Ground-state phase diagram of the hard-core lattice gas on the checkerboard lattice

The infinite checkerboard lattice consists of the integer points (x, y) with x + y odd, with metric R² = x² + y². Only symmetries that also keep the grid of points with x and y both even count. Each site has an occupation n = 0 or 1, and H = Σ V nᵢnⱼ − Σ μ nᵢ, counting each pair once, with couplings labelled by symmetry class. No two particles may form a pair of class 1, 2, 2′, 3 or 4.

class | R² | example | pairs per site
1 | 2 | (1,0) to (0,1) | 2
2 | 4 | (−1,0) to (1,0) | 1
2′ | 4 | (0,1) to (2,1) | 1
3 | 8 | (−1,0) to (1,2) | 2
4 | 10 | (3,0) to (0,1) | 4
5 | 16 | (−3,0) to (1,0) | 1
6 | 18 | (3,0) to (0,3) | 2
7 | 20 | (−3,0) to (1,2) | 2

Bound the ground-state energy per site, E₀, for all real V₅, V₆, V₇ and μ.

With spatial averages θ = ⟨n⟩ and P = ⟨nᵢnⱼ⟩, the energy per site is E = −μθ + V₅P₅ + 2V₆P₆ + 2V₇P₇. An inequality that holds in every state of a small cluster can be averaged over all the cluster's symmetry images. That makes it a linear constraint on these moments in any configuration, periodic or not. Below, a, b, c, … are the values on a cluster's sites, in order, and brackets give the classes of their pairs.

On the 4-site cluster a (−3,0), b (1,0), c (1,2), d (0,3) [bc, bd, cd excluded; ab in class 5; ad in 6; ac in 7], the integer N = b+c+d−a has ⟨N⟩ = 2θ and ⟨N²⟩ = 4θ − 2P₅ − 2P₆ − 2P₇, so N(N−1) ≥ 0 gives L₁ = θ − P₅ − P₆ − P₇ ≥ 0.
On the 12-site cluster a (1,−2), b (0,−1), c (2,−1), d (−1,0), e (1,0), f (3,0), g (−2,1), k (0,1), l (2,1), m (−1,2), o (1,2), p (0,3), add these lines, whose means follow the arrows:
  −(b + c + d + e + f + k + l + m + o + p) → −10θ
  bp + df → 2P₅
  cm + fp − ag → P₆
  cp + fm → 2P₇
Over 26 allowed states the least sum is −1, so L₂ = 1 − 10θ + 2P₅ + P₆ + 2P₇ ≥ 0.
On a (0,−1), b (2,−1), c (−1,0), d (1,0), e (3,0), f (0,1), g (2,1), k (−1,2), l (1,2), m (3,2), o (0,3), p (2,3) [54 pairs excluded; ao, bp, ce, km in 5; am, bk, cp, eo in 6; ap, bo, cm, ek in 7], N = a+b+c+d+e+f+g+k+l+m+o+p has ⟨N⟩ = 12θ and ⟨N²⟩ = 12θ + 8P₅ + 8P₆ + 8P₇, so (N−1)(N−2) ≥ 0 gives L₃ = 1 − 12θ + 4P₅ + 4P₆ + 4P₇ ≥ 0.
On a (1,−2), b (−2,−1), c (0,−1), d (2,−1), e (−1,0), f (1,0), g (3,0), k (−2,1), l (0,1), m (2,1), o (−1,2), p (1,2), r (3,2), s (0,3), t (2,3), add:
  −(c + d + e + f + l + m + o + p + r + s + t) → −11θ
  cs + dt + or → 3P₅
  cr + do + et − ak → 2P₆
  bs + ct + ds + er → 4P₇
  at + kr − (bg + gk) → 0, in a further class 8, with R² = 26
Over 53 allowed states the least sum is −1, so L₄ = 1 − 11θ + 3P₅ + 2P₆ + 4P₇ ≥ 0.

These, with the obvious P₅ ≥ 0, P₆ ≥ 0 and P₇ ≥ 0, enclose a polytope with 7 vertices. As E is linear, its least value at a vertex bounds E₀ from below.

vertex | k with Lₖ = 0 | θ | P₅ | P₆ | P₇ | E
I | 1 | 0 | 0 | 0 | 0 | 0
II | 1, 2, 3, 4 | 1/8 | 1/8 | 0 | 0 | (V₅ − μ)/8
III | 1, 2, 3 | 1/8 | 0 | 0 | 1/8 | (2V₇ − μ)/8
IV | 3 | 1/12 | 0 | 0 | 0 | −μ/12
V | 1, 2, 4 | 1/9 | 0 | 1/9 | 0 | (2V₆ − μ)/9
VI | 2, 3, 4 | 1/9 | 0 | 1/18 | 1/36 | (2V₆ + V₇ − 2μ)/18
VII | 3, 4 | 1/10 | 0 | 1/20 | 0 | (V₆ − μ)/10

Periodic structures realize these:
I: the empty lattice.
II: particles only at (1,0), with periods (4,0), (0,4) (8-site 2×2 cell).
III: particles only where 2x + y ≡ 1 mod 8 (8-site cell).
IV: particles only at (0,1), with periods (4,0), (2,6) (12-site cell).
V: particles only at (0,1), (3,4), with periods (6,0), (0,6) (18-site 3×3 cell).
VI: particles only where 2x − y ≡ 0 mod 9 (18-site cell).
VII: particles only at (3,−2), (0,1), (4,3), (1,6), with periods (8,−4), (4,8) (40-site 2√5×2√5 cell).

As all 7 are realized, the bound is always exact. A realized vertex is a ground state wherever no adjacent vertex (in brackets) is lower, for example:
V: μ ≥ 2V₆ (I), 9V₅ ≥ 16V₆ + μ (II), 18V₇ ≥ 16V₆ + μ (III), V₇ ≥ 2V₆ (VI), μ ≥ 11V₆ (VII).
VI: 9V₅ ≥ 8V₆ + 4V₇ + μ (II), 14V₇ ≥ 8V₆ + μ (III), 2V₆ ≥ V₇ (V), μ ≥ V₆ + 5V₇ (VII).
VII: 5V₅ ≥ 4V₆ + μ (II), μ ≥ 6V₆ (IV), 11V₆ ≥ μ (V), V₆ + 5V₇ ≥ μ (VI).

The last table starts from the box in which each moment has its own range, and admits the Lₖ by cluster size. It counts the region's vertices and those that a structure realizes. The searches whose results were kept took 0.2 s, with candidate clusters and inequalities already listed.

inequalities | vertices | realized | relative volume
none | 16 | 1 | 156000
up to 4 sites | 5 | 1 | 6480
up to 12 sites | 6 | 5 | 1.004
up to 15 sites | 7 | 7 | 1.000